A bound from hypervirial identities for a quadratic-plus-quartic potential in two dimensions

(a) A particle in two dimensions has H = −∇² + V with V = r⁴/4 + 2r² (ħ²/2m = 1). E₀ is its lowest energy. Bound E₀ from below using only the relations between the moments of an eigenstate.
(b) E₀ is its lowest energy with angular momentum ℓ = 2. The rest is as in (a).
(c) E₀ is its lowest energy with angular momentum ℓ = 3. The rest is as in (a).

Bounds are rounded outwards (lower ones down, upper ones up). Gaps and percentages come from the rounded numbers as printed.

(a) The ground state has no node, so work among radial states. Here ∇²ψ = ψ″ + ψ′/r, with weight r.

In an eigenstate the commutator of H with rⁿ⁺¹ d/dr averages to zero. Eliminating ψ′² by the equation of motion leaves E⟨rⁿ⟩ = ⟨rⁿV + rⁿ⁺¹V′/(2n + 2)⟩ − (n³/(4(n + 1)))⟨rⁿ⁻²⟩. A combination of these reads E⟨w⟩ = ⟨wU⟩, and if its weight w(r) is positive then E ≥ inf U.

Here
  n = 0: E = ⟨3r⁴/4 + 4r²⟩
  n = 2: E⟨r²⟩ = ⟨5r⁶/12 + 8r⁴/3 − 2/3⟩
  n = 4: E⟨r⁴⟩ = ⟨7r⁸/20 + 12r⁶/5 − 16r²/5⟩
The weight w = r⁴ − 3r²/2 + 1 = (r² − 1)² + r²/2 gives wU = 7r⁸/20 + 71r⁶/40 − 13r⁴/4 + 4r²/5 + 1, and
  (2r⁴ − 3r² + 2)(U − 1) = 7r⁸/10 + 71r⁶/20 − 17r⁴/2 + 23r²/5 = r²(r² − 1)²(7r²/10 + 23/5) + 7r⁶/20 ≥ 0
so E₀ ≥ 1.

Upper bound. The mean energy of any trial state is at least E₀. The state ψ = e^(−ar²/2) has ⟨rⁿ⁺²⟩/⟨rⁿ⟩ = (n + 2)/(2a), and kinetic energy a. So ⟨H⟩ = a + 1/(2a²) + 2/a, which has a minimum near a = 1.62, and a = 3/2 gives E₀ ≤ 3/2 + 2/9 + 4/3 = 55/18 < 3.056.

So 1.000 ≤ E₀ ≤ 3.056, a gap of 68% of the zero-point energy. Numerically (uncertified) E₀ ≈ 3.0426. On the same scale the lower bound misses it by 67%, and the upper by 0.44%.

(b) Writing ψ = r²e^(2iθ)f(r) makes f a radial function in 6 dimensions, with ∇²f = f″ + 5f′/r and weight r⁵.

Eliminating f′² by the equation of motion leaves E⟨rⁿ⟩ = ⟨rⁿV + rⁿ⁺¹V′/(2n + 2)⟩ − (n(n − 4)(n + 4)/(4(n + 1)))⟨rⁿ⁻²⟩.

Here
  n = 2: E⟨r²⟩ = ⟨5r⁶/12 + 8r⁴/3 + 2⟩
The weight w = r² gives wU = 5r⁶/12 + 8r⁴/3 + 2, and
  r²(U − 9/2) = 5r⁶/12 + 8r⁴/3 − 9r²/2 + 2 = (81/32)(r² − 8/9)² + 5r⁶/12 + 13r⁴/96 ≥ 0
so E₀ ≥ 9/2 = 4.5.

Add
  n = 4: E⟨r⁴⟩ = ⟨7r⁸/20 + 12r⁶/5⟩
  n = 6: E⟨r⁶⟩ = ⟨9r¹⁰/28 + 16r⁸/7 − 30r⁴/7⟩
The weight w = r⁶ − 5r⁴ + 8r² = r²(r² − 5/2)² + 7r²/4 gives wU = 9r¹⁰/28 + 15r⁸/28 − 26r⁶/3 + 358r⁴/21 + 16, and
  r²(r⁴ − 5r² + 8)(U − 61/10) = 9r¹⁰/28 + 15r⁸/28 − 443r⁶/30 + 1997r⁴/42 − 244r²/5 + 16 = (r² − 4/5)²[(r² − 3)²(9r²/28 + 25/9) + 13r⁴/2016 + r²/42] + 653r⁸/3360 + 11r⁶/75 ≥ 0
so E₀ ≥ 61/10 = 6.1.

Upper bound. The state f = e^(−ar²/2) has ⟨rⁿ⁺²⟩/⟨rⁿ⟩ = (n + 6)/(2a), and kinetic energy 3a. So ⟨H⟩ = 3a + 3/a² + 6/a, which has a minimum near a = 1.77, and a = 5/3 gives E₀ ≤ 5 + 27/25 + 18/5 = 242/25 = 9.68.

So 6.10 ≤ E₀ ≤ 9.68, a gap of 37% of the height above the bottom of the well. Numerically (uncertified) E₀ ≈ 9.648. On the same scale the lower bounds 4.50 and 6.10 miss it by 53% and 37%, and the upper by 0.33%.

(c) Writing ψ = r³e^(3iθ)f(r) makes f a radial function in 8 dimensions, with ∇²f = f″ + 7f′/r and weight r⁷.

Eliminating f′² by the equation of motion leaves E⟨rⁿ⟩ = ⟨rⁿV + rⁿ⁺¹V′/(2n + 2)⟩ − (n(n − 6)(n + 6)/(4(n + 1)))⟨rⁿ⁻²⟩.

Here
  n = 2: E⟨r²⟩ = ⟨5r⁶/12 + 8r⁴/3 + 16/3⟩
The weight w = r² gives wU = 5r⁶/12 + 8r⁴/3 + 16/3, and
  r²(U − 41/5) = 5r⁶/12 + 8r⁴/3 − 41r²/5 + 16/3 = (r² − 6/5)²(5r²/12 + 11/3) + 4/75 ≥ 0
so E₀ ≥ 41/5 = 8.2.

Upper bound. The state f = e^(−ar²/2) has ⟨rⁿ⁺²⟩/⟨rⁿ⟩ = (n + 8)/(2a), and kinetic energy 4a. So ⟨H⟩ = 4a + 5/a² + 8/a, which has a minimum near a = 1.83, and a = 7/4 gives E₀ ≤ 7 + 80/49 + 32/7 = 647/49 < 13.205.

So 8.200 ≤ E₀ ≤ 13.205, a gap of 38% of the height above the bottom of the well. Numerically (uncertified) E₀ ≈ 13.1713. On the same scale the lower bound misses it by 38%, and the upper by 0.26%.